Bounds on the magnetization curve of the spin-1/2 Heisenberg antiferromagnet on the stacked kagome lattice, J = (1, 1/4)

Spins 1/2 sit on the infinite stacked kagome lattice (identical layers directly above each other). Its 3D cell has three sites (A1 to A3), and A2(0,1,0) is A2 shifted by (0,1,0) cells. Each cell's nine bonds form two symmetry classes:
class 1, J₁ = 1: A1–A2, A1–A2(0,1,0), A1–A3, A1–A3(−1,1,0), A2–A3, A2–A3(−1,0,0) (in a layer, making sheets)
class 2, J₂ = 1/4: A1–A1(0,0,1), A2–A2(0,0,1), A3–A3(0,0,1) (between layers, making chains)
H = Σ J Sᵢ·Sⱼ − h Σ Sᶻᵢ counts each bond once, with ħ = 1. Bound the ground-state energy per site e at every h ≥ 0, and the field h* at which all spins become polarized.

Decimal bounds and ranges are rounded outwards (lower ends down, upper ends up). Gaps and the trial energy's size come from the rounded bounds.

Let c₁, c₂ be the mean of ⟨S·S⟩ over each class, and m that of ⟨Sᶻ⟩. Then e = 2c₁ + (1/4)c₂ − hm. A piece with total spin T has Tᶻ ≤ T, so any rising line under its levels, plotted against T, is an operator inequality in Tᶻ. Averaged over the piece's symmetry copies, it holds for these means in any state. S₁, S₂, … are a piece's spins as listed, and a sum of spins shares its letter with its quantum number.

The bond A1–A2 has levels −3/4, 1/4 at T = 0, 1, so c₁ ≥ max[−3/4, 2m − 3/4].
The bond A1–A1(0,0,1) likewise gives c₂ ≥ max[−3/4, 2m − 3/4].
(a) On the triangle {A1, A2, A3}, T = S₁+S₂+S₃ gives S₁·S₂ + S₁·S₃ + S₂·S₃ = (1/2)T(T+1) − 9/8. Its lowest level for each T is −3/4, 3/4 at T = 1/2, 3/2, and Tᶻ averages to 3m. So
  3c₁ ≥ max[−3/4, (9/2)m − 3/2].

Minimizing e under these, with c₁ ≤ 1/4, c₂ ≤ 1/4 and |m| ≤ 1/2, gives a broken line:
h | optimal c₁, c₂ | optimal m | e ≥
0 to 1/2 | −1/4, −3/4 | 0 | −11/16
1/2 to 7/2 | −1/4, −5/12 | 1/6 | −29/48 − (1/6)h
above 7/2 | 1/4, 1/4 | 1/2 | 9/16 − (1/2)h
As e is concave in h, and its slope is at least −1/2, only the corners need proof, each by a positive combination of the inequalities:
  h = 0: e = (1/4)c₂ + 2c₁ ≥ −3/16 − 1/2 = −11/16
  h = 1/2: e = (1/4)(c₂ − 2m) + 2c₁ ≥ −3/16 − 1/2 = −11/16
  h = 7/2: e = (1/4)(c₂ − 2m) + (2c₁ − 3m) ≥ −3/16 − 1 = −19/16

Trial states give upper bounds. In the cone state the spins have azimuth 0° at A1, 120° at A2, 240° at A3, advancing by 0°, 0° and 180° per cell along the axes, and one polar angle θ. So e ≤ −(5/16) sin²θ + (9/16) cos²θ − (1/2)h cos θ, which is least at cos θ = (2/7)h, up to 1.
State 1 has all spins up: c₁ = 1/4, c₂ = 1/4 and m = 1/2, so e ≤ 9/16 − (1/2)h.

The pieces are added one at a time below. Gaps are relative to 0.312, the size of the trial energy at h = 0. The last column is what the inequalities allow once e is at most the trial energy, before that is rounded.
h | e ≥ from bonds | with (a) | e ≤ | gap | m over its saturated value
0 | −1.688 | −0.688 | −0.312 (cone) | 121% | ≤ 0.50
0.5 | −1.688 | −0.688 | −0.330 (cone) | 115% | ≤ 0.58
1 | −1.688 | −0.771 | −0.383 (cone) | 124% | ≤ 0.65
1.5 | −1.688 | −0.855 | −0.473 (cone) | 122% | ≤ 0.72
2 | −1.688 | −0.938 | −0.598 (cone) | 109% | ≤ 0.79
2.5 | −1.688 | −1.021 | −0.758 (cone) | 84% | 0.07 to 0.86
3 | −1.688 | −1.105 | −0.955 (cone) | 48% | 0.21 to 0.93

Above h = 7/2 the lower bound equals the polarized state's energy, so h* ≤ 7/2 = 3.5. The cone is lower than that state up to h = 7/2. So h* = 7/2 exactly.